Barta's bound for the Heisenberg model on a 15-site fragment of the body-centred cubic lattice

For 15 spins 1/2, H = Σ Sᵢ·Sⱼ over 28 bonds: 1–2, 1–3, 2–5, 2–6, 2–8, 2–9, 3–6, 3–7, 3–9, 4–10, 4–11, 5–10, 5–12, 6–10, 6–11, 6–12, 6–13, 7–11, 7–13, 8–12, 9–12, 9–13, 10–14, 10–15, 11–15, 12–14, 12–15, 13–15. Bound the lowest energy E with total Sᶻ = 3/2, and the step from E to the lowest energy with Sᶻ = 5/2.

Bounds are rounded outwards (lower ones down, upper ones up) unless marked “about”. Errors and the step's range come from the printed bounds.

Rotating the sublattice {2,3,10,11,12,13} by π about z (Marshall) makes every exchange element −1/2, so E ≥ min Hψ/ψ for any ψ > 0 on the 5005 configurations with 6 spins down. By Lieb–Mattis the ground state has spin (9 − 6)/2 = 3/2, so E is its energy. If a counts antiparallel bonds, ψ = 1 has Hψ/ψ = 7 − a. As a is at most 28 and averages 28×2×6×9/(15×14) = 72/5, −21 ≤ E ≤ −7.400.

Take ψ = tᵃ with t = 1.22. Exchanging an antiparallel bond's spins adds −½t^(the change in a) to the diagonal energy. The worst configuration at each a:
a | configurations | down spins of the worst | Hψ/ψ
28 | 1 | {2,3,10,11,12,13} | −7 − ½(2t⁻⁴ + 7t⁻⁵ + 8t⁻⁶ + 3t⁻⁷ + 5t⁻⁸ + 2t⁻⁹ + t⁻¹⁰) ≥ −11.078
24 | 2 | {2,3,4,10,12,13} | −5 − ½(t⁴ + 4t⁻³ + 3t⁻⁴ + 3t⁻⁵ + 8t⁻⁶ + 3t⁻⁷ + 2t⁻⁸) ≥ −10.231
23 | 7 | {2,3,7,10,11,12} | −4.5 − ½(t⁵ + 4t⁻² + 2t⁻⁴ + 6t⁻⁵ + 6t⁻⁶ + 3t⁻⁷ + t⁻⁸) ≥ −10.142
22 | 22 | {2,3,9,10,11,12} | −4 − ½(t⁶ + t⁻¹ + t⁻² + 3t⁻³ + 7t⁻⁴ + 5t⁻⁵ + 3t⁻⁶ + t⁻⁷) ≥ −10.305
21 | 32 | {2,7,9,10,11,12} | −3.5 − ½(2t² + 2t + t⁻¹ + 3t⁻² + 2t⁻³ + 5t⁻⁴ + 5t⁻⁵ + t⁻⁶) ≥ −10.382
20 | 46 | {2,3,6,10,11,12} | −3 − ½(t⁸ + 2t⁻¹ + 4t⁻² + 6t⁻³ + 6t⁻⁴ + t⁻⁵) ≥ −10.809
19 | 110 | {2,3,4,6,12,13} | −2.5 − ½(t⁵ + t⁴ + t + 2 + 2t⁻¹ + 4t⁻² + 3t⁻³ + 3t⁻⁴ + t⁻⁵ + t⁻⁶) ≥ −10.573
18 | 209 | {2,3,6,10,11,13} | −2 − ½(t¹⁰ + 2t⁻¹ + 8t⁻² + 7t⁻³) ≥ −11.087
17 | 394 | {3,6,9,10,11,12} | −1.5 − ½(t⁵ + t⁴ + t³ + 2t² + t + 1 + 2t⁻¹ + 5t⁻² + 3t⁻³) ≥ −10.791
16 | 594 | {2,3,6,9,10,11} | −1 − ½(t⁶ + 2t⁴ + t² + 2t + 3 + 4t⁻¹ + 2t⁻² + t⁻³) ≥ −10.915
15 | 847 | {2,3,5,6,10,11} | −0.5 − ½(2t⁶ + t⁵ + 4t + 2 + 4t⁻¹ + 2t⁻²) ≥ −10.900
14 | 992 | {2,3,6,9,10,13} | −½(3t⁶ + t² + 3t + 2 + 4t⁻¹ + t⁻²) ≥ −10.496
13 | 784 | {2,3,6,9,11,13} | 0.5 − ½(t⁷ + 2t⁶ + 2t² + t + 3 + 3t⁻¹ + t⁻³) ≥ −9.912
12 | 528 | {4,8,9,12,13,15} | 1 − ½(3t⁴ + 5t³ + 2t² + t + 1) ≥ −9.462
11 | 286 | {3,7,8,9,12,14} | 1.5 − ½(t⁵ + 3t⁴ + 4t³ + 2t² + t) ≥ −8.905
10 | 91 | {8,9,12,13,14,15} | 2 − ½(t⁶ + t⁵ + 3t⁴ + 5t³) ≥ −8.863
9 | 48 | {1,2,3,6,9,13} | 2.5 − ½(t⁶ + t⁵ + 4t⁴ + 2t³ + t) ≥ −7.357
8 | 12 | {2,5,8,9,12,14} | 3 − ½(2t⁶ + t⁵ + 3t⁴ + 2t³) ≥ −6.788
So E ≥ −11.087. Raising t worsens the row a = 18, and lowering it a = 28. Numerically, those values of a hold 7.0% and 30% of the true state's weight.

For comparison, H is the sum of the stars of 4, 5 and 6 bonds around {2,3,10,11,12,13}, with the minima −(4 + 2)/4, −(5 + 2)/4 and −(6 + 2)/4, so E ≥ −3×1.5 − 2×1.75 − 2 = −10.

The eigenvector certifies −9.53030 ≤ E ≤ −9.53029. Barta's and Rayleigh's bounds, each optimized, with parameters counted after symmetry and errors relative to that upper end:
  tᵃ (1 parameter): −11.083 (16%) and −8.927 (6.3%)
  a factor per bond and site (25 parameters, 0.3 s): −10.140 (6.4%) and −9.338 (2.0%)
  + pairs at distance 2 (49 parameters, 1 s): −9.954 (4.4%) and −9.422 (1.1%)
  + all pairs (59 parameters, 0.9 s): −9.931 (4.2%) and −9.430 (1.1%)
Rayleigh's best t is about 1.308, and at its unrounded value Barta's bound is about −14.0.

With 5 spins down, such functions give [−8.652, −8.214]. So by them alone the step lies between −8.652 + 9.43 = 0.778 and −8.214 + 9.931 = 1.717. That sector's eigenvector certifies [−8.25437, −8.25436], and the two eigenvectors narrow the difference to [1.27592, 1.27594].